Bounds on H₆⁴⁺ (pentagonal pyramid, R = 3 bohr) carried over from other molecules

Two electrons move in the continuum around fixed nuclei: H(1) is the apex of a pentagonal pyramid with every edge R, and H(2), H(3), H(4), H(5) and H(6) go round its base, where R = 3. In atomic units Ĥ = h₁ + h₂ + 1/r₁₂, with h = −∇²/2 − 1/r_H(1) − 1/r_H(2) − 1/r_H(3) − 1/r_H(4) − 1/r_H(5) − 1/r_H(6). Energies omit the nuclear repulsion, 10·1/3 + 5·1/4.854 ≈ 4.363. The point group is C5v, with H(1) at (0, 0, 1.31) and H(2) at (2.55, 0, −0.26) and the others placed by symmetry. How well do certified results for other charges and sizes bound the energy E of its lowest singlet and triplet, with no new integral?

Bounds are rounded outwards (lower ones down, upper ones up), with L/κ and its weighted sum rounded down. Percentages come from the printed numbers.

Let another molecule have the certified lower bound L, and fit on some of these centres when enlarged κ times. Scaling gives κT − ΣZ/r + 1/r₁₂ ≥ L/κ with its charges Z, where T is the kinetic energy. Averaging over equivalent placings shares those charges out. From a library of solved molecules of comparable charge and size, a linear program picks some, with weights w that use no more repulsion than Ĥ has (Σw ≤ 1), and leave a share t = 1 − Σwκ ≥ 0 of T. If charges totalling z are missing once w is rounded down, they and tT are bounded like a hydrogenic atom, which costs z²/t for singlets and 5z²/(8t) for triplets. Then E is at least Σ wL/κ less that cost. Each row names a molecule, its charges and the centres that it is put on, and κ is the first two centres' distance here over that in the molecule (rounded up if irrational). The linear program is run with molecules of up to two, five and then six centres, and a run is left out if it closes under a tenth of the remaining gap to the direct upper bound below.

singlets of diatomics | L | κ | Z at H(1) | Z at H(2) | L/κ | w
Li₂⁴⁺ (3, 3) on H(1), H(2) | −10.670 | 3/3 = 1 | 3 | 0.6 | −10.670 | 1/3
Li₂⁴⁺ (3, 3) on H(2), H(3) | −10.670 | 3/3 = 1 | 0 | 1.2 | −10.670 | 2/3
weighted sum |  | 1 | 1 | 1 | −10.6700 | 1

No charge is missing, so E ≥ −10.6700.

singlets of up to five centres | L | κ | Z at H(1) | Z at H(2) | L/κ | w
Be₂⁶⁺ (4, 4) on H(1), H(2) | −18.805 | 3/2.5 = 1.2 | 4 | 0.8 | −15.671 | 0.25
Be₂⁶⁺ (4, 4) on H(2), H(3) | −18.805 | 3/2.5 = 1.2 | 0 | 1.6 | −15.671 | 0.25
H₅³⁺ (1, 1, 1, 1, 1) on H(2), H(3), H(4), H(5), H(6) | −3.217 | 3/3 = 1 | 0 | 1 | −3.217 | 0.4
weighted sum |  | 1 | 1 | 1 | −9.1223 | 0.9

No charge is missing, so E ≥ −9.1223. From above, the library's best singlet trial function for this shape, that of HeH₅⁵⁺ (2, 1, 1, 1, 1, 1) on H(1), H(2), H(3), H(4), H(5), H(6), with κ = 1.5, has T ≤ 2.782, 1/r₁₂ ≤ 0.891 and Σ1/r ≥ 3.179 at H(1) and 1.077 at H(2)/H(3)/H(4)/H(5)/H(6), so E ≤ 2.782/1.5² + (0.891 − 3.179 − 5·1.077)/1.5 ≤ −3.878.

triplets of diatomics | L | κ | Z at H(1) | Z at H(2) | L/κ | w
Li₂⁴⁺ (3, 3) on H(1), H(2) | −10.670 | 3/3 = 1 | 3 | 0.6 | −10.670 | 1/3
Li₂⁴⁺ (3, 3) on H(2), H(3) | −10.670 | 3/3 = 1 | 0 | 1.2 | −10.670 | 2/3
weighted sum |  | 1 | 1 | 1 | −10.6700 | 1

No charge is missing, so E ≥ −10.6700.

triplets of up to five centres | L | κ | Z at H(1) | Z at H(2) | L/κ | w
Be₂⁶⁺ (4, 4) on H(1), H(2) | −18.805 | 3/2.5 = 1.2 | 4 | 0.8 | −15.671 | 0.25
Be₂⁶⁺ (4, 4) on H(2), H(3) | −18.805 | 3/2.5 = 1.2 | 0 | 1.6 | −15.671 | 0.25
H₅³⁺ (1, 1, 1, 1, 1) on H(2), H(3), H(4), H(5), H(6) | −3.121 | 3/3 = 1 | 0 | 1 | −3.121 | 0.4
weighted sum |  | 1 | 1 | 1 | −9.0839 | 0.9

No charge is missing, so E ≥ −9.0839. From above, the library's best triplet trial function for this shape, that of HeH₅⁵⁺ (2, 1, 1, 1, 1, 1) on H(1), H(2), H(3), H(4), H(5), H(6), with κ = 1.5, has T ≤ 3.181, 1/r₁₂ ≤ 0.521 and Σ1/r ≥ 2.704 at H(1) and 1.104 at H(2)/H(3)/H(4)/H(5)/H(6), so E ≤ 3.181/1.5² + (0.521 − 2.704 − 5·1.104)/1.5 ≤ −3.721.

Solving this system directly shows the losses. In brackets is each bound's distance from the direct upper bound, relative to the ionization energy (the ion's ground energy, from a separate trial function, less this level's upper bound: −2.297 + 4.150 = 1.853 for ¹A₁, −2.297 + 3.957 = 1.660 for ³E₁):

spin | direct enclosure | direct, without electron repulsion | carried lower bounds | carried upper bound
singlet | [−4.1504513, −4.1504008] | −4.5956 (24%) | −10.6700 (352%), −9.1223 (268%) | −3.878 (15%)
triplet | [−3.957833, −3.957708] | −4.2682 (19%) | −10.6700 (404%), −9.0839 (309%) | −3.721 (14%)